Band minimum with Raman-type spin–orbit coupling, in a rectangular lattice with plane group p2mm

A spin-½ particle in the infinite plane has H = p² + p₁σy + 0.5 σz + V, where p₁ and p₂ are the components of −i∇ along ∇x and across it (on the side of ∇y), and

V = 0.3 C₁ − 0.4 C₂ − 0.2 C₃
C₁ = cos y
C₂ = cos x cos y
C₃ = cos 2y

The coordinates are the phases bᵢ·r of the cell's reciprocal basis, so ∇² = ∂x² + 0.5∂y², with energies in units of ħ²b₁²/2m. Reciprocal vectors G = (h, j) have integer entries, and |G|² = h² + 0.5j². Bound its least energy E₁ over all Bloch vectors.

Bounds are rounded outwards (lower ones down, upper ones up), and squared distances are rounded up. Percentages come from the printed numbers.

Term by term, V ≥ v = −(0.3×1 + 0.4×1 + 0.2×1) = −0.9. First bound E₀, the least energy of p² + V, whose eigenfunction is positive and so fully symmetric.

function | t = p² | mean square
f₁ = 1 | 0 | 1
f₂ = cos y | 0.5 | 1/2
f₃ = cos x | 1 | 1/2
f₄ = cos x cos y | 1.5 | 1/4
f₅ = cos 2y | 2 | 1/2
f₆ = cos x cos 2y | 3 | 1/4
f₇ = cos 3y | 4.5 | 1/2

C₁f₁ = f₂
C₂f₁ = f₄
C₃f₁ = f₅
Vf₁ = 0.3 f₂ − 0.4 f₄ − 0.2 f₅
C₁f₂ = (1/2) f₁ + (1/2) f₅
C₂f₂ = (1/2) f₃ + (1/2) f₆
C₃f₂ = (1/2) f₂ + (1/2) f₇
Vf₂ = 0.15 f₁ − 0.1 f₂ − 0.2 f₃ + 0.15 f₅ − 0.2 f₆ − 0.1 f₇

Orthogonal to f₁ and f₂, p² + V ≥ t + v ≥ 1 − 0.9 = 0.1. So E = −0.19 is a lower bound if the Schur complement of p² + V − E on f₁ and f₂ is nonnegative. Each other function lowers that by at most the product of its couplings over t + v − E, which leaves [[a, b], [b, c]], with
a = 0.19 − 0.04/0.79 − 0.02/1.29 ≥ 0.1238
c = 0.295 − 0.02/0.29 − 0.01125/1.29 − 0.01/2.29 − 0.005/3.79 ≥ 0.2116
|b| = |0.15 + 0.015/1.29| ≤ 0.1617
As a > 0 and ac ≥ b², E₀ ≥ −0.19. From above, f₁ + u f₂ has energy (0.3 u + 0.2 u²)/(1 + 0.5 u²), and u = −0.61 gives E₀ ≤ −0.091. More functions give −0.1479 ≤ E₀ ≤ −0.1478.

Without V the least energy is min [p² − √(p² + 0.25)] = −0.5, so E₁ ≥ −1.400. Multiplying the minimizing spinor plane wave by that eigenfunction gives E₁ ≤ E₀ − 0.5 ≤ −0.647. Completing squares, H = (p₁ + 0.5σy)² + p₂² − 0.25 + 0.5σz + V. A gauge field, even a matrix one, can't bring the kinetic energy below that of the spinor's modulus, so this diamagnetic inequality gives E₁ ≥ E₀ − 0.25 − 0.5 ≥ −0.898. Or give a share s of p² to the spin terms and the rest to V, and add the two parts' least energies. These rows include the best of s = 0.1, 0.2, …, 0.9:

s | spin part ≥ | lattice part ≥ | E₁ ≥
0.4 | −0.725 | −0.240 | −0.965
0.6 | −0.567 | −0.326 | −0.893
0.8 | −0.513 | −0.469 | −0.982

V's symmetries, with the spin turned to match and time reversed for each reflection, leave 1/4 of the zone, a quadrilateral with corners Γ = (0, 0), Y = (0, 1/2), X = (1/2, 0) and S = (1/2, 1/2). Keep 86 spinor waves, and use H ≥ p² − |p| − 1.4 on the rest, with |p| ≥ |G| − max |k|, in a Schur complement at energy 0.4, to get a lower matrix. Cut the domain into cells, and let μ be the lower matrix's least eigenvalue at k, which is at most the lowest band there. For any point c, μ − |k − c|² is concave in k, so its least value at the corners bounds the whole cell. With rounded entries, eight triangles give E₁ ≥ −0.699:

corners | μ there | c | squared distance to c | least difference
Γ, (0, 1/4), (1/4, 1/4) | −0.673, −0.665, −0.669 | (0.12, 0.12) | 0.022, 0.023, 0.026 | −0.695
Γ, (1/4, 0), (1/4, 1/4) | −0.673, −0.677, −0.669 | (0.13, 0.09) | 0.021, 0.019, 0.028 | −0.697
(0, 1/4), Y, (1/4, 1/4) | −0.665, −0.655, −0.669 | (0.13, 0.34) | 0.021, 0.030, 0.019 | −0.688
(1/4, 0), X, (1/4, 1/4) | −0.677, −0.677, −0.669 | (0.38, 0.09) | 0.021, 0.019, 0.030 | −0.699
(1/4, 1/4), Y, (1/4, 1/2) | −0.669, −0.655, −0.660 | (0.14, 0.36) | 0.019, 0.030, 0.022 | −0.688
(1/4, 1/4), (1/4, 1/2), S | −0.669, −0.660, −0.664 | (0.37, 0.37) | 0.022, 0.023, 0.026 | −0.691
(1/4, 1/4), X, (1/2, 1/4) | −0.669, −0.677, −0.671 | (0.39, 0.11) | 0.030, 0.019, 0.022 | −0.699
(1/4, 1/4), (1/2, 1/4), S | −0.669, −0.671, −0.664 | (0.38, 0.35) | 0.022, 0.020, 0.026 | −0.691

Ritz's value at (3/8, 0), found by the bisection below, gives E₁ ≤ −0.676815. The slack is the distance to the best upper bound, as a share of E₀ − E₁ ≈ 0.529. Now bisect the worst cell repeatedly, each half keeping its parent's bound if that is better. Here the corner values and distances aren't rounded.

method | E₁ ≥ | slack | time
diamagnetic | −0.898 | 42% | –
sharing, s = 0.6 | −0.893 | 41% | –
two triangles | −0.763 | 16% | 16 ms
eight triangles | −0.697 | 3.8% | 94 ms
30 triangles | −0.6804 | 0.68% | 0.4 s
120 triangles | −0.676897 | 0.016% | 1.6 s

So −0.676897 ≤ E₁ ≤ −0.676815. At Γ the band is at least −0.6728, so the minimum isn't there. The spin terms gain between 1.05 and 1.06 times what they do without V. At other couplings:

spin–orbit terms times | E₀ − E₁ | without V | a near-best k
0.5 | [0.504, 0.505] | 0.500 | (0, 0)
1 | [0.528, 0.530] | 0.500 | (0.38, 0)
1.5 | [0.715, 0.716] | 0.674 | (0.50, 0)